Weighted clusters for the spin-1 Heisenberg model on a partly bond-decorated hyperhoneycomb lattice, J = (0.6, 1)

Spins 1 sit on the infinite hyperhoneycomb lattice with an extra site on each bond of one kind. Its 3D cell has eight sites (A1 to A4, B1 to B4), and B4(0,1,0) is B4 shifted by (0,1,0) cells. Each cell's ten bonds form two symmetry classes:
class 1, J₁ = 0.6: A1–A3, A2–A4 (original bonds, making dimers)
class 2, J₂ = 1: A1–B1, A1–B4(0,1,0), A2–B1, A2–B4, A3–B2, A3–B3(0,0,1), A4–B2(1,0,−1), A4–B3 (making chains)
H = Σ J Sᵢ·Sⱼ counts each bond once, with ħ = 1. Bound the ground-state energy per site, e.

Bounds are rounded outwards (lower ones down, upper ones up). Gaps and percentages come from the printed numbers.

Let c₁, c₂ be the means of ⟨S·S⟩ over each class. Then e = 0.15 c₁ + c₂. Adding angular momenta shows 2c₂ ≥ −3 on a two-arm star (A1, B1, B4(0,1,0)) and c₁ + 2c₂ ≥ −4 on a three-arm star (A1, A3, B1, B4(0,1,0)). Multiplying by 0.35 and 0.15 and summing gives e ≥ −1.6500.

Any state bounds e from above. These repeat a unit along the given cell vectors, perhaps with commuting or disjoint gates on top, so that interval arithmetic can evaluate them on the infinite lattice.
optimized unit | repeated by | e ≤
eight unentangled spins | (1,0,0) (0,1,0) (0,0,1) | −1.15 + 10⁻⁶
eight spins with 10 commuting gates exp(−iθSᶻSᶻ), one a bond, in local axes | (1,0,0) (0,1,0) (0,0,1) | −1.4094
two 8-site clusters | (1,1,0) (1,0,−1) (1,−1,0) | −1.4073
two 10-site and one 4-site cluster joined by five 3-site and two 2-site gates | (1,2,0) (1,1,−1) (1,−1,0) | −1.4674

For Anderson's cluster bound, spread one cell's total couplings, 1.2 for c₁ and 8 for c₂, over the matching terms in a cluster, to make an operator W. Averaged over its symmetry copies, ⟨W⟩ = 8e in the ground state, so e ≥ λ/8 for its lowest eigenvalue λ. The weights can be tuned, and other terms added with weights that cancel over equivalent places, since neither changes that average. These are six of 31 clusters tried with tuned weights, each the best trade-off of bound and simplicity in its size range, except III, picked as a weaker contrast:
I, A1 with its three neighbours: A1, A3, B1, B4(0,1,0)
II, B1 with its two neighbours and two further sites: B1, A1, A2, B4(0,1,0), A3
III, a class-1 bond with its four neighbours: A1, A3, B1, B2, B3(0,0,1), B4(0,1,0)
IV, B1 with its two neighbours and four further sites: B1, A1, A2, B4, B4(0,1,0), A3, A4
V, B1 with its two neighbours and five further sites: B1, A1, A2, B4(0,1,0), B4, A3, A4, A1(0,−1,0)
VI, a class-1 bond with its four neighbours and four further sites: A1, A3, B1, B2, B3(0,0,1), B4(0,1,0), A2, A2(0,1,0), A4(0,0,1), A4(−1,0,1)

The table has certified lower bounds on e, with the number of free weights in brackets. The gap is from a row's best bound to the best trial state's energy, relative to that energy's magnitude, 1.4674.
cluster | sites | bonds by class | equal weights | tuned weights | added pair terms | added four-site terms | gap | seconds
I | 4 | 1+2 | −1.6034 | none free | none free | none free | 9.3% | <0.1
II | 5 | 1+3 | −1.6390 | −1.5900 (2) | −1.5829 (6) | −1.5828 (7) | 7.9% | 0.2
III | 6 | 1+4 | −1.6034 | none free | none free | none free | 9.3% | 0.2
IV | 7 | 2+4 | −1.5613 | −1.5448 (1) | −1.5252 (4) | −1.5250 (5) | 3.9% | 0.4
V | 8 | 2+5 | −1.5767 | −1.5397 (5) | −1.5236 (30) | −1.5232 (98) | 3.8% | 33
VI | 10 | 1+8 | −1.6169 | −1.5360 (1) | −1.5358 (2) | not run | 4.7% | 11
On V, tuned weights close 34% of the gap from −1.5767, added pair terms 15% and added four-site terms 0.37%. The 5 sites of II beat the 6 of III by 0.0206.

Number the sites of V from 1 to 8. Each row's terms share its weight evenly.
for | terms | equal weight | mean in a ground state of that W | tuned weight
c₁ | 2–6 | 0.6 | −0.962 | 0.5
c₁ | 3–7 | 0.6 | −1.115 | 0.7
c₂ | 1–2 | 1.6 | −1.260 | 2.2
c₂ | 1–3 | 1.6 | −1.407 | 2.5
c₂ | 2–4 | 1.6 | −1.551 | 1.2
c₂ | 3–5 | 1.6 | −1.191 | 1.7
c₂ | 5–8 | 1.6 | −1.695 | 0.4
Equal weights let c₂ be −1.695 on 5–8 but −1.191 on the equivalent 3–5. Tuning gives these two terms the weights 0.40 and 1.7, and both means become −1.394 in a mixture of the tuned W's lowest states. For total Sᶻ = 0, 1, 2, 3, 4, W's lowest levels are −12.3188, −12.3188, −12.3188, −12.0424, −11.4984, and no other sector goes below the least of them. With these rounded weights, interval Cholesky factorization proves W ≥ −12.3189, so e ≥ −1.5399. The table's −1.5397 comes from a separate certificate, with the weights tuned to seven decimals.

That optimum still tells apart operators that the lattice makes equivalent. Added terms equalize the set below, the best of up to four tried, using three of the 25 further free weights.
added terms | mean beforehand | weight
S·S on 1–6 | 0.767 | −0.544
S·S on 1–7 | 0.789 | −0.499
S·S on 4–6 | 0.950 | 0.527
S·S on 5–7 | 0.907 | 0.516
The seven earlier weights are now 0.587, 0.613, 2.628, 2.666, 1.305, 1.367, 0.034. With this rounding, W ≥ −12.1988, so e ≥ −1.5249, a gain of 0.015. The table's −1.5236 comes from a separate certificate, with all 30 free weights tuned to seven decimals.

The best lower bound is the table's entry for V with added four-site terms, whose certificate isn't printed. So −1.5232 ≤ e ≤ −1.4674, which is 0.3174 to 0.3732 below the unentangled state's −1.15. Quantum Monte Carlo on 1152 sites at temperature 1/20 gives an uncertified −1.4787 ± 0.0003, 80% of the way from the lower bound to the upper.
uncertified mean | optimum of cluster V | best trial state | difference × coefficient in e
c₁ | −0.9276 | −0.8783 | 0.0074
c₂ | −1.3840 | −1.3357 | 0.0483
The last column adds up to 0.0557, which differs from cluster V's gap of 0.0558 owing to rounding.

Retuning cluster V, without added terms, at other values of J₁ gives these bounds, beside its uncertified means:
J₁ | e ≥ | c₁ | c₂
0 | −1.4365 | 0.00 | −1.44
0.2 | −1.4565 | −0.64 | −1.42
0.4 | −1.4941 | −0.84 | −1.41
0.8 | −1.5907 | −1.07 | −1.38
1 | −1.6460 | −1.14 | −1.36
1.4 | −1.7666 | −1.26 | −1.32
Used as a trial state at another J₁, the original ground state has energy e + (0.25 c₁)(J₁ − 0.6), which can't be below that row's bound. Since e ≤ −1.4674, J₁ = 1.4 gives c₁ ≥ (−1.7666 + 1.4674)/0.2 ≥ −1.496 and J₁ = 0 gives c₁ ≤ (−1.4365 + 1.4674)/(−0.15) ≤ −0.206.